The mean repulsion in the lowest ⁴S level of Ar¹⁵⁺, from bounds on energies

Ar¹⁵⁺ has three electrons around a clamped point nucleus of charge Z = 18. In the continuum, H = Σᵢ(pᵢ²/2 − 18/rᵢ) + Σᵢ<ⱼ 1/rᵢⱼ hartree. The sector ⁴S has spin 3/2, L = 0 and even parity, with multiplets at E₁ ≤ E₂ ≤ …. Enclose the mean of A = Σᵢ<ⱼ 1/rᵢⱼ in the exact state at E₁.

Bounds are rounded outwards (lower ones down, upper ones up), with the last percentage rounded down. Widths and that percentage come from the printed numbers.

Let E(s) be the lowest ⁴S level of H + sA. Using the exact state as a trial function for it gives E(s) ≤ E₁ + s⟨A⟩. So an upper bound on E₁ and a lower bound on E(s) confine ⟨A⟩, from below if s > 0 and from above if s < 0. With 300 Gaussians exp(−Σ aᵢⱼ rᵢ·rⱼ), projected on ⁴S, E₁ ≤ −214.27117. That state has ⟨A⟩ = 6.0858, which isn't a bound. A separate calculation gives E₁ ≥ −214.273 and E₂ ≥ −213.101.

The free step is s = −1, where the sector begins with 1s2s3s and 1s2p3p at −220.5. It gives ⟨A⟩ ≤ 6.229. For comparison, unscreened orbitals (93.8% 1s2s3s and 6.2% 1s2p3p) have 0.3539Z = 6.370.

Smaller steps need Temple's inequality, and so a lower bound ρ on the second level of H + sA. For s > 0, A ≥ 0 lets ρ stay at −213.101. For s < 0, H + sA = (1 − |s|)H + |s|(H − A), so ρ = −213.101(1 − |s|) − 220.5|s| will do. We reoptimize the Gaussians for each s, and use the form of the inequality that weights the residual by inverse kinetic energy, in ball arithmetic. The sixth column is the width of E(s)'s enclosure divided by the size of s.
s | ρ | E(s) ≤ | E(s) ≥ | ⟨A⟩ | width per step | seconds
−0.1 | −213.841 | −214.88120 | −214.88633 | ≤ 6.1516 | 0.051 | 16
−0.03 | −213.323 | −214.45388 | −214.45867 | ≤ 6.250 | 0.16 | 14
−0.01 | −213.175 | −214.33205 | −214.33669 | ≤ 6.552 | 0.46 | 14
−0.003 | −213.124 | −214.28943 | −214.29404 | ≤ 7.63 | 1.5 | 14
0.003 | −213.101 | −214.25292 | −214.25760 | ≥ 4.52 | 1.6 | 14
0.01 | −213.101 | −214.21033 | −214.21512 | ≥ 5.605 | 0.48 | 15
0.03 | −213.101 | −214.08873 | −214.09420 | ≥ 5.899 | 0.18 | 14
0.1 | −213.101 | −213.66404 | −213.67354 | ≥ 5.976 | 0.095 | 15

The best steps are 0.1 and −0.1, so 5.976 ≤ ⟨A⟩ ≤ 6.1516, a width of 2.9% of 6.0858. At s = 0 the same inequality gives E₁ ≥ −214.27578, a width of only 0.0046. The upper bounds at s = 0 and ±0.1 bend as −0.15s², so a step costs about 0.15|s| + 0.0046/|s|. That is least at |s| = 0.18, where the two sides add up to 0.11, against the actual 0.18.

With −214.273 ≤ E₁ ≤ −214.27117, the virial theorem 2E₁ = ⟨A⟩ − 18⟨Σ1/rᵢ⟩ puts ⟨Σ1/rᵢ⟩ in [24.1399, 24.1499], against 24.50 without repulsion. By Jensen's inequality the mean distance between two electrons is at least 3/6.1516 ≥ 0.487, and the trial state's is 0.701. The unscreened 6.370 is at least 3.5% too high.